A particle in a wavy disc with the harmonics 4, 5 and 6

A hard wall follows (0.8ρ cos t, ρ sin t), with ρ = 1 + 0.05 cos 4t + 0.05 cos 5t − 0.05 cos 6t. Bound the lowest eigenvalue λ of the continuum −∇² inside.

Bounds, including those on the sums u and v, are rounded outwards (lower ones down, upper ones up). Percentages come from the printed bounds.

The area is 0.803π, so Faber–Krahn gives λ ≥ 7.201. In polar coordinates, these two sums solve −∇²ψ = k²ψ exactly, for k = 2.7 and 2.82:

u = J₀(2.7r) − 0.28 J₂(2.7r) cos 2θ + 0.16 J₃(2.7r) cos 3θ + 0.3 J₄(2.7r) cos 4θ + 3.7 J₅(2.7r) cos 5θ − 18 J₆(2.7r) cos 6θ
v = J₀(2.82r) + 0.02 J₁(2.82r) cos θ − 0.18 J₂(2.82r) cos 2θ + 0.17 J₃(2.82r) cos 3θ + 0.11 J₄(2.82r) cos 4θ + 2.6 J₅(2.82r) cos 5θ − 12 J₆(2.82r) cos 6θ

Along the part of the wall that symmetry doesn't repeat, with each term rounded to four decimals and left out if that gives zero:

t | r, θ | u on the wall | v on the wall
0° | 0.840, 0.0° | 0.0729 − 0.1143 + 0.0279 + 0.0159 + 0.0465 − 0.0441 = 0.0048 | 0.0188 + 0.0105 − 0.0767 + 0.0327 + 0.0068 + 0.0398 − 0.0376 = −0.0057
15° | 0.846, 18.5° | 0.0643 − 0.0919 + 0.0160 + 0.0045 − 0.0022 + 0.0165 = 0.0072 | 0.0102 + 0.0099 − 0.0616 + 0.0188 + 0.0019 − 0.0019 + 0.0141 = −0.0086
30° | 0.839, 35.8° | 0.0747 − 0.0359 − 0.0083 − 0.0127 − 0.0462 + 0.0359 = 0.0075 | 0.0207 + 0.0086 − 0.0241 − 0.0098 − 0.0054 − 0.0395 + 0.0305 = −0.0190
45° | 0.828, 51.3° | 0.0903 + 0.0247 − 0.0243 − 0.0137 − 0.0100 − 0.0251 = 0.0419 | 0.0364 + 0.0067 + 0.0166 − 0.0285 − 0.0058 − 0.0086 − 0.0214 = −0.0046
60° | 0.906, 65.2° | −0.0216 + 0.0796 − 0.0319 − 0.0033 + 0.0544 − 0.0577 = 0.0195 | −0.0756 + 0.0040 + 0.0529 − 0.0372 − 0.0014 + 0.0464 − 0.0489 = −0.0598
75° | 1.060, 77.9° | −0.2101 + 0.1230 − 0.0269 + 0.0228 + 0.1136 + 0.0477 = 0.0701 | −0.2566 + 0.0014 + 0.0798 − 0.0309 + 0.0095 + 0.0960 + 0.0402 = −0.0606
90° | 1.100, 90.0° | −0.2497 + 0.1359 + 0.0384 + 0.1944 = 0.1190 | −0.2927 + 0.0875 + 0.0160 + 0.1633 = −0.0259
105° | 0.965, 102.1° | −0.0992 + 0.1174 + 0.0224 + 0.0168 − 0.0754 + 0.0286 = 0.0106 | −0.1516 − 0.0018 + 0.0774 + 0.0260 + 0.0071 − 0.0641 + 0.0242 = −0.0828
120° | 0.859, 114.8° | 0.0458 + 0.0757 + 0.0282 − 0.0027 − 0.0426 − 0.0427 = 0.0617 | −0.0084 − 0.0043 + 0.0507 + 0.0331 − 0.0012 − 0.0364 − 0.0363 = −0.0028
135° | 0.892, 128.7° | −0.0022 + 0.0266 + 0.0287 − 0.0177 + 0.0141 − 0.0381 = 0.0114 | −0.0564 − 0.0062 + 0.0177 + 0.0336 − 0.0075 + 0.0120 − 0.0324 = −0.0392
150° | 0.913, 144.2° | −0.0306 − 0.0389 + 0.0101 − 0.0169 + 0.0677 + 0.0576 = 0.0490 | −0.0845 − 0.0078 − 0.0259 + 0.0117 − 0.0072 + 0.0577 + 0.0488 = −0.0072
165° | 0.825, 161.5° | 0.0955 − 0.0895 − 0.0151 + 0.0041 + 0.0019 + 0.0143 = 0.0112 | 0.0417 − 0.0101 − 0.0601 − 0.0178 + 0.0017 + 0.0017 + 0.0122 = −0.0307
180° | 0.760, 180.0° | 0.1940 − 0.1020 − 0.0220 + 0.0112 − 0.0293 − 0.0251 = 0.0268 | 0.1422 − 0.0113 − 0.0691 − 0.0259 + 0.0048 − 0.0252 − 0.0214 = −0.0059

A fine grid with a bound on the second derivative proves u ≥ 0.0047 and v ≤ −0.0021 on the whole wall. As v(0) = 1, a nodal domain of v lies inside, so λ ≤ 2.82² = 7.9524. If u were negative somewhere inside, that nodal domain would have the level 2.7², and so by Faber–Krahn an area of at least 0.7933π. For r ≤ 0.15, |Jₘ(x)| ≤ (x/2)ᵐ/m! gives u ≥ J₀(0.405) − 0.006 > 0. The remaining area 0.7805π is too small. So u is positive, and by Barta λ ≥ 2.7² = 7.29. Linear programs for the coefficients, which must leave a margin for the gaps in the grid, give:

highest order | lower | upper | gap/upper | time
0 | 4.6 | 10.1 | 54% | 0.2 s
1 | 4.77 | 9.04 | 47% | 0.5 s
2 | 6.38 | 8.72 | 27% | 0.4 s
4 | 6.59 | 8.44 | 22% | 0.5 s
7 | 7.39 | 7.89 | 6.3% | 0.6 s
11 | 7.51 | 7.76 | 3.2% | 0.8 s
17 | 7.57 | 7.69 | 1.6% | 1.5 s

The best lower bound, 7.57, beats Faber–Krahn by 5.1%.